Temple and Schur bounds for Cr₃Fe as a butterfly

Sites 1, 3, 4 are Cr³⁺ (s = 3/2); site 2 is Fe³⁺ (s = 5/2). H = Σ J Sᵢ·Sⱼ over 5 bonds (model values, cm⁻¹):
J = 20 on 1–2, 2–3
J = 16 on 2–4
J = 8 on 1–4
J = 7 on 1–3
Bound E(S), the lowest energy of total spin S, and find the ground state's spin.

Bounds are rounded outwards (lower ones down, upper ones up), and the squared elements w and the terms of Schur's sum are rounded up. Errors and differences come from the printed numbers.

With S(…) summing spins, H is H₀ = 7 S₁·S(3,4) + 20 S(1,3,4)·S₂ plus V = S₁·S₄ − 4 S₂·S₄. If S(3,4) and S(1,3,4) have spins a and b, H₀ has Kambe's levels ε = −3.5 a(a+1) − 6.5 b(b+1) + 10 S(S+1) − 100.625. Piece by piece,
  S₁·S₄ ≥ −(3/2)×(3/2 + 1) = −3.75
  −4 S₂·S₄ ≥ −4×(5/2)×(3/2) = −15
So V ≥ −3.75 − 15 = −18.75.

By Weyl, a sector's nth level is at least its nth ε − 18.75; ρ is this bound for n = 2. Its first Kambe state has ⟨H⟩ = η ≥ E, where each bond of V adds J × projection factors × the dot product of the groups it joins. V's squared elements w to other states follow from 6j symbols, and only nonzero ones are listed. Temple gives E ≥ η − Σw/(ρ − η) if η < ρ. The Schur complement gives E ≥ L if L < ρ and Σ w/(ε − 18.75 − L) ≤ η − L.

S = 2, 12 multiplets: (a, b) = (3, 9/2) at ε = −243.5, (3, 7/2) at −185, (2, 7/2) at −164, (3, 5/2) at −139.5, …
  η = −243.5 + 1×(1/2)×(9/2) − 4×(1/3)×(−55/4) = −2675/12, between −222.9167 and −222.9166, and ρ = −203.75.
  To (3, 7/2) at −185: w = 4²×25/72 < 5.556
  To (2, 7/2) at −164: w = 4²×25/24 < 16.67
  Temple: E ≥ −222.9167 − 22.226/19.1666 ≥ −224.077.
  Schur: L = −223.605 works, as 5.556/19.855 + 16.67/40.855 ≤ 0.2799 + 0.4081 = 0.688 ≤ 0.6883.

S = 1, 9 multiplets: (a, b) = (3, 7/2) at ε = −225, (2, 7/2) at −204, (3, 5/2) at −179.5, (2, 5/2) at −158.5, …
  η = −225 + 0 − 4×(8/21)×(−45/4) = −1455/7, between −207.8572 and −207.8571, and ρ = −222.75.
  To (2, 7/2) at −204: w = (7×1 + 5×4)²×27/784 < 25.11
  To (3, 5/2) at −179.5: w = 4²×75/196 < 6.123
  To (2, 5/2) at −158.5: w = 4²×30/49 < 9.796
  Temple fails, as η ≥ ρ.
  Schur: L = −224.318 works, as 25.11/1.568 + 6.123/26.068 + 9.796/47.068 ≤ 16.0141 + 0.2349 + 0.2082 = 16.4572 ≤ 16.4608.

S = 0, 3 multiplets: (a, b) = (3, 5/2) at ε = −199.5, (2, 5/2) at −178.5, (1, 5/2) at −164.5.
  η = −199.5 + 1×(1/2)×(−7/2) − 4×(17/35)×(−35/4) = −184.25, and ρ = −197.25.
  To (2, 5/2) at −178.5: w = (1 + 4)²×8/5 = 40
  Temple fails, as η ≥ ρ.
  Schur: L = −199.82 works, as 40/2.57 ≤ 15.5643 ≤ 15.57.

Diagonalization certifies −223.28435 ≤ E(2) ≤ −223.28434. Errors from that upper end, relative to η − E ≈ −222.9166 + 223.28434 = 0.36774, with Schur and Ritz keeping the lowest Kambe states exactly:
  Weyl: ≥ −262.25 (10596%)
  Temple: ≥ −224.077 (216%)
  1 state: ≥ −223.605 (87%), ≤ −222.9166 (100%)
  2 states: ≥ −223.478 (53%), ≤ −223.023 (71%)
  3 states: ≥ −223.28508 (0.20%), ≤ −223.2805 (1.0%)
  5 states: ≥ −223.28474 (0.11%), ≤ −223.2826 (0.47%)
  9 states: ≥ −223.28435 (<0.01%), ≤ −223.28433 (<0.01%)
Second-order perturbation theory, −222.9166 − 5.556/58.5 − 16.67/79.5 ≈ −223.221, is too high by 17% of η − E.

For other spins Weyl gives E(3) ≥ −202.25 from (3, 9/2), E(4) ≥ −122.25 from (3, 9/2), E(5) ≥ −22.25 from (3, 9/2), and no less for the rest. That leaves S = 1 and 2 open. With every sector diagonalized, E(2) ≤ −223.28434 and any other spin has E ≥ −209.5488, so 2 is lowest, by at least 13.73554 cm⁻¹.